Free energy of the spin-½ Kitaev–Heisenberg model on the square–octagon lattice at T = 5

The infinite square–octagon lattice has sites A, B, C and D in each cell (x,y). With a bare letter meaning cell 0, the bonds of type 1 are the translates of A–B and C–D; those of type 2 are the translates of A–C and B–D; those of type 3 are the translates of A–D(0,−1) and B–C(−1,0). Each site has Pauli matrices X, Y, Z, and H is the sum of −2 XᵢXⱼ + YᵢYⱼ + ZᵢZⱼ over bonds of type 1, XᵢXⱼ − 2 YᵢYⱼ + ZᵢZⱼ over bonds of type 2 and XᵢXⱼ + YᵢYⱼ − 2 ZᵢZⱼ over bonds of type 3. Bound f = −T ln tr e^(−H/T) per site.

Bounds are rounded outwards (lower ones down, upper ones up). Gaps and their scale Δ come from the printed numbers, and Δ is rounded up.

Cover the lattice with copies of a tile of N sites. The product of their Gibbs states gives Nf ≤ −T ln tr e^(−H_tile/T) + ⟨cut bonds⟩ (Gibbs–Bogoliubov). For a lower bound, put bonds related by H's symmetries in one class, and divide each coupling in the tile by the share of its class that the tiles keep. H is then the mean of that tiling's symmetric images, and as f is concave in H, Nf is at least the scaled tile's free energy.

The tile 1 = A, 2 = B, 3 = C, 4 = D has these levels.
even number of ↓: 2 − 2√19, −2 − 2√3, −4, 0 (×2), −2 + 2√3, 4, 2 + 2√19
odd number of ↓: −6 (×2), −2 (×2), 2 (×2), 6 (×2)
The trace is e^(1.34) + 2e^(6/5) + e^(1.09) + e^(4/5) + 2e^(2/5) + … ≈ 23.921, and the cut bonds average zero, so f ≤ −3.9684. It lacks a class of bond, and so gives no lower bound.

These are the bounds from the most compact tiles found, with times that leave out that search.
N | bonds kept | f ≥ | f ≤ | time
4 | 4 of 6 | – | −3.9684 | 0.01 s
8 | 9 of 12 | −4.5296 | −4.0227 | 0.05 s

Now order the sites by y, then x, then letter. Give each a shield, a few earlier sites, and let h be its bonds to earlier sites. By strong subadditivity, f is at least the mean over sites of ⟨h⟩ − T[S(site and shield) − S(shield)]. Each term alone is at least −T ln λmax(R), where R is e^(−h/T) traced over the site.
A has the earlier neighbour D(0,−1), and R = 2.216. Its shield then grows by C(−1,0), D(1,−1), D(−1,0).
B has the earlier neighbours A, C(−1,0), and R has eigenvalues 2.092, 2.509 (×2), 2.671. Its shield then grows by D(1,−1), D(−1,0).
C has the earlier neighbour A, and R = 2.216. Its shield then grows by B, D(1,−1), D(2,−1).
D has the earlier neighbours C, B, and R has eigenvalues 2.092, 2.509 (×2), 2.671. Its shield then grows by D(−1,0), D(−2,0).
So −(5/4) ln(2.216 × 2.671 × 2.216 × 2.671) gives f ≥ −4.45. The Markov entropy decomposition instead minimizes that mean over density matrices that agree wherever their images under H's symmetries overlap, with shields grown to k sites. Its gap to the best tiling's f ≤ −4.0227 is given relative to Δ = 0.758, the most that the best lower bound lets f lie below −T ln 2.
k | unknown averages | f ≥ | gap/Δ | time
1 | 10 | −4.3008 | 37% | 0.1 s
2 | 13 | −4.2378 | 28% | 0.1 s
3 | 111 | −4.2285 | 27% | 0.3 s
4 | 443 | −4.2229 | 26% | 1 s

These are some uncertified averages in the density matrices that attain those bounds, with a dash where none of them holds the sites.
average | k = 1 | k = 2 | k = 4
⟨XX⟩ on A, B | 0.323 | 0.329 | 0.326
⟨YY⟩ on A, B | −0.193 | −0.139 | −0.138
⟨ZZ⟩ on A, B | −0.157 | −0.136 | −0.120
⟨XX⟩ on A, D(0,−1) | −0.160 | −0.121 | −0.121
⟨ZZ⟩ on A, D(0,−1) | 0.328 | 0.351 | 0.328
⟨XX⟩ on A, C(−1,0) | −0.299 | −0.076 | −0.056
⟨XX⟩ on D(0,−1), C(−1,0) | – | 0.137 | 0.009
⟨XX⟩ on C, B | −0.356 | −0.109 | −0.105

For comparison, the high-temperature series −T ln 2 − (9/2)T⁻¹ + 3T⁻² + (27/2)T⁻³ is no bound. It is set beside the bounds on f here.
T | k = 3 ≥ | tiles ≤ | series
20 | −14.081 | −14.025 | −14.079
10 | −7.349 | −7.241 | −7.338
5 | −4.229 | −4.022 | −4.138
5/2 | −2.978 | −2.618 | −2.189
5/4 | −2.566 | −2.063 | 4.366